Low levels of the Cornell potential for bottomonium, bounded by tangent power laws

In the continuum in three dimensions, H = −0.2∇² + V(r), in GeV and GeV⁻¹, for two quarks of mass 5, with V(r) = −0.6/r + 0.2r. A level (n,ℓ) has n radial nodes and angular momentum ℓ. Bound (0,0), (0,1), (1,0), (0,2), (1,1), (0,3), (0,4), (1,3) and (3,0), with errors relative to each level's kinetic energy.

Bounds are rounded outwards (lower ones down, upper ones up). Errors and gaps come from the printed numbers.

Here V′ = 0.6/r² + 0.2 is positive, and V″ = −1.2/r³. If V is a convex function of h(r), each tangent c + a h lies below V and bounds every level from below, by min–max. Concavity gives upper bounds. Any contact radius t is valid. The tables round the best t, and give the tangent's a and c, the level in the potential a h, and the bound that results. Errors are measured from the middle of the node count's intervals, in the last table.

For h = −1/r, rV″ + 2V′ = 0.4 is positive, so V is convex in h. Then a = 0.6 + 0.2t² and c = 0.4t. The Coulomb levels give E ≥ c − 1.25a²/N², with N = n + ℓ + 1. This is best where t³V′ = 0.6t + 0.2t³ equals 0.4N².
level | N | t | a | c | level of a h | lower | error
(0,0) | 1 | 0.6 | 0.6720 | 0.2400 | −0.5645 | −0.325 | 9.2%
(0,1) | 2 | 1.51 | 1.056 | 0.6040 | −0.3485 | 0.255 | 17%
(1,0) | 2 | 1.51 | 1.056 | 0.6040 | −0.3485 | 0.255 | 36%
(0,2) | 3 | 2.2 | 1.568 | 0.8800 | −0.3415 | 0.538 | 16%
(1,1) | 3 | 2.2 | 1.568 | 0.8800 | −0.3415 | 0.538 | 40%
(0,3) | 4 | 2.9 | 2.282 | 1.1600 | −0.4068 | 0.753 | 14%
(0,4) | 5 | 3.4 | 2.912 | 1.3600 | −0.4240 | 0.936 | 12%
(1,3) | 5 | 3.4 | 2.912 | 1.3600 | −0.4240 | 0.936 | 32%
(3,0) | 4 | 2.9 | 2.282 | 1.1600 | −0.4068 | 0.753 | 63%

For h = r², rV″ − V′ = −1.8/r² − 0.2 is negative, so V is concave in h. Then a = 0.3/t³ + 0.1/t and c = 0.1t − 0.9/t. The oscillator gives E ≤ c + M√(0.2a), with M = 4n + 2ℓ + 3. This is best where t³V′ = 0.6t + 0.2t³ equals 0.1M².
level | M | t | a | c | level of a h | upper | error
(0,0) | 3 | 1.08 | 0.33074 | −0.7253 | 0.7716 | 0.047 | 52%
(0,1) | 5 | 1.9 | 0.09637 | −0.2837 | 0.6942 | 0.411 | 25%
(1,0) | 7 | 2.6 | 0.05553 | −0.0862 | 0.7377 | 0.652 | 54%
(0,2) | 7 | 2.6 | 0.05553 | −0.0862 | 0.7377 | 0.652 | 14%
(1,1) | 9 | 3.1 | 0.04233 | 0.0197 | 0.8281 | 0.848 | 32%
(0,3) | 9 | 3.1 | 0.04233 | 0.0197 | 0.8281 | 0.848 | 9.6%
(0,4) | 11 | 3.7 | 0.03295 | 0.1268 | 0.8930 | 1.020 | 7.1%
(1,3) | 13 | 4.2 | 0.02786 | 0.2057 | 0.9704 | 1.177 | 18%
(3,0) | 15 | 4.6 | 0.024821 | 0.2643 | 1.0569 | 1.322 | 41%

For h = r, V″ = −1.2/r³ is negative, so V is concave in h. Then a = 0.6/t² + 0.2 and c = −1.2/t. By scaling, E ≤ c + 0.2ε(5a)^(2/3), where ε is a node-count bound for −∇² + r.
level | ε | t | a | c | level of a h | upper | error
(0,0) | 2.3382 | 0.96 | 0.85104 | −1.2500 | 1.2280 | −0.022 | 41%
(0,1) | 3.3613 | 1.8 | 0.38519 | −0.6667 | 1.0406 | 0.374 | 15%
(1,0) | 4.088 | 2.4 | 0.30417 | −0.5000 | 1.0813 | 0.582 | 38%
(0,2) | 4.2482 | 2.5 | 0.29600 | −0.4800 | 1.1034 | 0.624 | 6.8%
(1,1) | 4.8845 | 3 | 0.26667 | −0.4000 | 1.1834 | 0.784 | 18%
(0,3) | 5.051 | 3.1 | 0.26243 | −0.3871 | 1.2108 | 0.824 | 3.7%
(0,4) | 5.7945 | 3.6 | 0.24630 | −0.3333 | 1.3315 | 0.999 | 2.4%
(1,3) | 6.3322 | 4 | 0.23750 | −0.3000 | 1.4202 | 1.121 | 6.2%
(3,0) | 6.7868 | 4.3 | 0.23245 | −0.2791 | 1.5005 | 1.222 | 23%

A validated node count gives the true levels. They are shown with the gap between the best bounds above, the uncertified kinetic energy and mean radius, and the local power 1 + rV″/V′ there:
level | E between | envelope gap | ⟨T⟩ | ⟨r⟩ | power
(0,0) | −0.2694 and −0.2693 | 50% | 0.603 | 0.835 | −0.62
(0,1) | 0.3181 and 0.3182 | 31% | 0.378 | 1.74 | 0.005
(1,0) | 0.4146 and 0.4147 | 74% | 0.441 | 2.14 | 0.21
(0,2) | 0.5979 and 0.5980 | 23% | 0.381 | 2.45 | 0.33
(1,1) | 0.7085 and 0.7086 | 57% | 0.430 | 2.85 | 0.46
(0,3) | 0.8086 and 0.8087 | 17% | 0.411 | 3.05 | 0.51
(0,4) | 0.9880 and 0.9881 | 14% | 0.448 | 3.59 | 0.62
(1,3) | 1.0906 and 1.0907 | 38% | 0.486 | 3.94 | 0.68
(3,0) | 1.0987 and 1.0988 | 86% | 0.546 | 4.11 | 0.70

Of the eight steps between these levels in order of energy, the envelopes prove (0,0) < (0,1) and (0,3) < (0,4). Convexity in −1/r itself (Baumgartner–Grosse–Martin) puts (1,0) above (0,1), (1,1) above (0,2) and (1,3) above (0,4), in fact by 0.097, 0.11 and 0.10. Concavity in r² puts (1,0) below (0,2) and (1,1) below (0,3), in fact by 0.18 and 0.10.